A rotating quantum dot: 5 spin-polarized electrons with angular momentum 16 at coupling 1/2

In the 2D continuum and in oscillator units, 5 spin-polarized electrons have H = Σ (pᵢ² + rᵢ²)/2 + Σ 1/(2rᵢⱼ), with ten pairs. Bound the lowest energy E with total angular momentum 16.

Final and intermediate bounds are rounded outwards (lower ones down, upper ones up), with their coefficients rounded in the safe direction. Gaps come from the printed bounds.

1. No repulsion. Angular momentum 16 takes at least 16 quanta, so E ≥ 16 + 5 = 21.

2. A tangent. 1/r is convex in r², so 1/r ≥ 3/(2d) − r²/(2d³) for any d > 0, which leaves a solvable oscillator. The sum of rᵢⱼ² is the particle number times the sum of squared distances from the centre of mass, so only the relative modes soften, to a frequency Ω. Here Ω² = 1 − 2.5/d³ and the constant is 7.5/d. The 16 quanta cost 1 each in the centre of mass and Ω < 1 otherwise, so with zero-point motion the oscillators give at least 1 + 20Ω. At and near the optimized d:
d = 2.9: Ω = √(1 − 2.5/2.9³) ≥ 0.9473 and E ≥ 1 + 20·0.9473 + 7.5/2.9 ≥ 22.5322
d = 3.2: Ω = √(1 − 2.5/3.2³) ≥ 0.9610 and E ≥ 1 + 20·0.9610 + 7.5/3.2 ≥ 22.5637
d = 4: Ω = √(1 − 2.5/4³) ≥ 0.9802 and E ≥ 1 + 20·0.9802 + 7.5/4 = 22.479

3. The hyperradius. With ρ² = Σ rᵢⱼ²/5, convexity bounds the repulsion by g/ρ, where g = (1/2)·10^(3/2)/√5 ≥ 7.0710. States with exactly 16 quanta have densities ρʲexp(−ρ²) with j ≤ 39, so ⟨ρ⟩ ≤ Γ(41/2)/Γ(20) ≤ 4.4443, and the others lie at least 2 higher. By Bazley's projection, E ≥ 21 + min(7.0710/4.4443, 2) ≥ 22.5910.

4. A determinant. Fill the unit oscillator's orbitals, labelled by right and left circular quanta: (1,0) (2,0) (3,0) (4,0) (6,0) for all spins parallel. The pair distribution follows from the form factors ⟨a|e^(ik·r)|b⟩, quoted without e^(−x/2), where x = k²/2. Each mode contributes the Laguerre polynomial Lₙ(y) on the diagonal, and the squared modulus (m!/n!)y^(n−m)[Lₘ^(n−m)(y)]² between m < n quanta, with y = x/2. The squared form factors between different orbitals are x − x²/2 + x³/16 for (1,0)(2,0); 3x²/8 − x³/8 + x⁴/96 for (1,0)(3,0); x³/12 − x⁴/48 + x⁵/768 for (1,0)(4,0); x⁵/640 − x⁶/3840 + x⁷/92160 for (1,0)(6,0); 3x/2 − 3x²/2 + x³/2 − x⁴/16 + x⁵/384 for (2,0)(3,0); 3x²/4 − x³/2 + 11x⁴/96 − x⁵/96 + x⁶/3072 for (2,0)(4,0); 5x⁴/128 − x⁵/64 + 17x⁶/7680 − x⁷/7680 + x⁸/368640 for (2,0)(6,0); 2x − 3x² + 13x³/8 − 19x⁴/48 + 3x⁵/64 − x⁶/384 + x⁷/18432 for (3,0)(4,0); 5x³/12 − 5x⁴/16 + 23x⁵/256 − 29x⁶/2304 + 7x⁷/7680 − x⁸/30720 + x⁹/2211840 for (3,0)(6,0); 15x²/8 − 5x³/2 + 125x⁴/96 − 11x⁵/32 + 13x⁶/256 − 5x⁷/1152 + 13x⁸/61440 − x⁹/184320 + x¹⁰/17694720 for (4,0)(6,0).
The diagonal form factors sum to 5 − 8x + 25x²/8 − 25x³/48 + x⁴/24 − x⁵/640 + x⁶/46080, whose square is 25 − 80x + 381x²/4 − 1325x³/24 + 1185x⁴/64 − 63x⁵/16 + 4277x⁶/7680 − 137x⁷/2560 + 43x⁸/12288 − 169x⁹/1105920 + 47x¹⁰/11059200 − x¹¹/14745600 + x¹²/2123366400.
Exchange removes the sum of all squared moduli, 5 − 7x + 75x²/4 − 421x³/24 + 137x⁴/16 − 77x⁵/32 + 3199x⁶/7680 − 353x⁷/7680 + 403x⁸/122880 − 83x⁹/552960 + 47x¹⁰/11059200 − x¹¹/14745600 + x¹²/2123366400.
Halving the rest, Σ⟨e^(ik·rᵢⱼ)⟩ = (10 − 73x/2 + 153x²/4 − 113x³/6 + 637x⁴/128 − 49x⁵/64 + 539x⁶/7680 − 29x⁷/7680 + 9x⁸/81920 − x⁹/737280)e^(−x). By Fourier transformation, xʲe^(−x) adds to ⟨rˢ⟩ the Gaussian's value times (−s/2)(1 − s/2)…(j − 1 − s/2).
In Σ⟨1/rᵢⱼ⟩ the powers of x count as 1, 1/2, 3/4, 15/8, … times √(π/2), which gives (10 − 73/4 + 459/16 − 565/16 + 66885/2048 − 46305/2048 + 373527/32768 − 261261/65536 + 3648645/4194304 − 765765/8388608)·√(π/2) ≤ 4.2175.
Its centre of mass isn't in the ground state, so the determinant is kept whole, with the oscillator energy 21, half of it kinetic.

5. The upper bound. Stretching that state by t gives ⟨H⟩ ≤ 21/(2t²) + 21t²/2 + 2.1088/t. At t = 1.025, E ≤ 23.0830.

Result: 22.5910 ≤ E ≤ 23.0830. Relative to the trial energy's rise above step 1, 2.083, the gaps are 24.9% (tangent) and 23.6% (hyperradius).

The single tangent and the same determinant at other couplings, with gaps relative to the upper bound's rise above 21:
Coupling 0.1: 21.31557 ≤ 1 + 20·√(1 − 0.5/3.2³) + 1.5/3.2 ≤ E ≤ (21/2)(1.005² + 1/1.005²) + 0.42175/1.005 ≤ 21.42070, a gap of 25.0%
Coupling 0.3: 21.9431 ≤ 1 + 20·√(1 − 1.5/3.2³) + 4.5/3.2 ≤ E ≤ (21/2)(1.015² + 1/1.015²) + 1.26525/1.015 ≤ 22.2559, a gap of 24.9%
Coupling 0.75: 23.3375 ≤ 1 + 20·√(1 − 3.75/3.25³) + 11.25/3.25 ≤ E ≤ (21/2)(1.04² + 1/1.04²) + 3.163125/1.04 ≤ 24.1062, a gap of 24.7%
Coupling 1.25: 24.859 ≤ 1 + 20·√(1 − 6.25/3.3³) + 18.75/3.3 ≤ E ≤ (21/2)(1.06² + 1/1.06²) + 5.271875/1.06 ≤ 26.117, a gap of 24.6%
Coupling 2.5: 28.548 ≤ 1 + 20·√(1 − 12.5/3.5³) + 37.5/3.5 ≤ E ≤ (21/2)(1.12² + 1/1.12²) + 10.54375/1.12 ≤ 30.956, a gap of 24.2%

Second case. 5 electrons (4 up, 1 down) have H = Σ (pᵢ² + rᵢ²)/2 + Σ 1/(2rᵢⱼ), with ten pairs.

1. No repulsion. As in the last case.

2. A tangent. As in the last case.

3. The hyperradius. As in the last case.

4. A determinant. Fill the unit oscillator's orbitals, labelled by right and left circular quanta: (1,0) (2,0) (3,0) (4,0) for spin up; (6,0) for spin down. The squared form factors between different orbitals are x − x²/2 + x³/16 for (1,0)(2,0); 3x²/8 − x³/8 + x⁴/96 for (1,0)(3,0); x³/12 − x⁴/48 + x⁵/768 for (1,0)(4,0); 3x/2 − 3x²/2 + x³/2 − x⁴/16 + x⁵/384 for (2,0)(3,0); 3x²/4 − x³/2 + 11x⁴/96 − x⁵/96 + x⁶/3072 for (2,0)(4,0); 2x − 3x² + 13x³/8 − 19x⁴/48 + 3x⁵/64 − x⁶/384 + x⁷/18432 for (3,0)(4,0).
The diagonal form factors sum to 5 − 8x + 25x²/8 − 25x³/48 + x⁴/24 − x⁵/640 + x⁶/46080, whose square is 25 − 80x + 381x²/4 − 1325x³/24 + 1185x⁴/64 − 63x⁵/16 + 4277x⁶/7680 − 137x⁷/2560 + 43x⁸/12288 − 169x⁹/1105920 + 47x¹⁰/11059200 − x¹¹/14745600 + x¹²/2123366400.
Exchange removes the sum of all squared moduli, 4 − x + 9x²/4 − 31x³/24 + 79x⁴/192 − 9x⁵/128 + 31x⁶/4608 − x⁷/3072 + x⁸/147456 (spin up) and 1 − 6x + 51x²/4 − 145x³/12 + 195x⁴/32 − 1.8x⁵ + 949x⁶/2880 − 37x⁷/960 + 143x⁸/49152 − 31x⁹/221184 + 61x¹⁰/14745600 − x¹¹/14745600 + x¹²/2123366400 (spin down).
Halving the rest, Σ⟨e^(ik·rᵢⱼ)⟩ = (10 − 73x/2 + 321x²/8 − 251x³/12 + 1153x⁴/192 − 1.03359375x⁵ + 1271x⁶/11520 − 15x⁷/2048 + 43x⁸/147456 − 7x⁹/1105920 + x¹⁰/17694720)e^(−x).
In Σ⟨1/rᵢⱼ⟩ the powers of x count as 1, 1/2, 3/4, 15/8, … times √(π/2), which gives (10 − 73/4 + 963/32 − 1255/32 + 40355/1024 − 250047/8192 + 293601/16384 − 2027025/262144 + 9684675/4194304 − 1786785/4194304 + 4849845/134217728)·√(π/2) ≤ 4.5339.
Its centre of mass isn't in the ground state, so the determinant is kept whole, with the oscillator energy 21, half of it kinetic.

5. The upper bound. Stretching that state by t gives ⟨H⟩ ≤ 21/(2t²) + 21t²/2 + 2.2670/t. At t = 1.027, E ≤ 23.2373.

Result: 22.5910 ≤ E ≤ 23.2373. Relative to the trial energy's rise above step 1, 2.2373, the gaps are 30.1% (tangent) and 28.9% (hyperradius).

The single tangent and the same determinant at other couplings, with gaps relative to the upper bound's rise above 21:
Coupling 0.1: 21.31557 ≤ 1 + 20·√(1 − 0.5/3.2³) + 1.5/3.2 ≤ E ≤ (21/2)(1.005² + 1/1.005²) + 0.45339/1.005 ≤ 21.45218, a gap of 30.2%
Coupling 0.3: 21.9431 ≤ 1 + 20·√(1 − 1.5/3.2³) + 4.5/3.2 ≤ E ≤ (21/2)(1.016² + 1/1.016²) + 1.36017/1.016 ≤ 22.3494, a gap of 30.1%
Coupling 0.75: 23.3375 ≤ 1 + 20·√(1 − 3.75/3.25³) + 11.25/3.25 ≤ E ≤ (21/2)(1.04² + 1/1.04²) + 3.400425/1.04 ≤ 24.3343, a gap of 29.9%
Coupling 1.25: 24.859 ≤ 1 + 20·√(1 − 6.25/3.3³) + 18.75/3.3 ≤ E ≤ (21/2)(1.07² + 1/1.07²) + 5.667375/1.07 ≤ 26.490, a gap of 29.7%
Coupling 2.5: 28.548 ≤ 1 + 20·√(1 − 12.5/3.5³) + 37.5/3.5 ≤ E ≤ (21/2)(1.13² + 1/1.13²) + 11.33475/1.13 ≤ 31.662, a gap of 29.2%

Those upper bounds use this case's own determinant. H doesn't involve spin, so every level of the more polarized first case also occurs here, and its upper bounds carry over. At coupling 1/2 that improves 23.2373 to E ≤ 23.0830.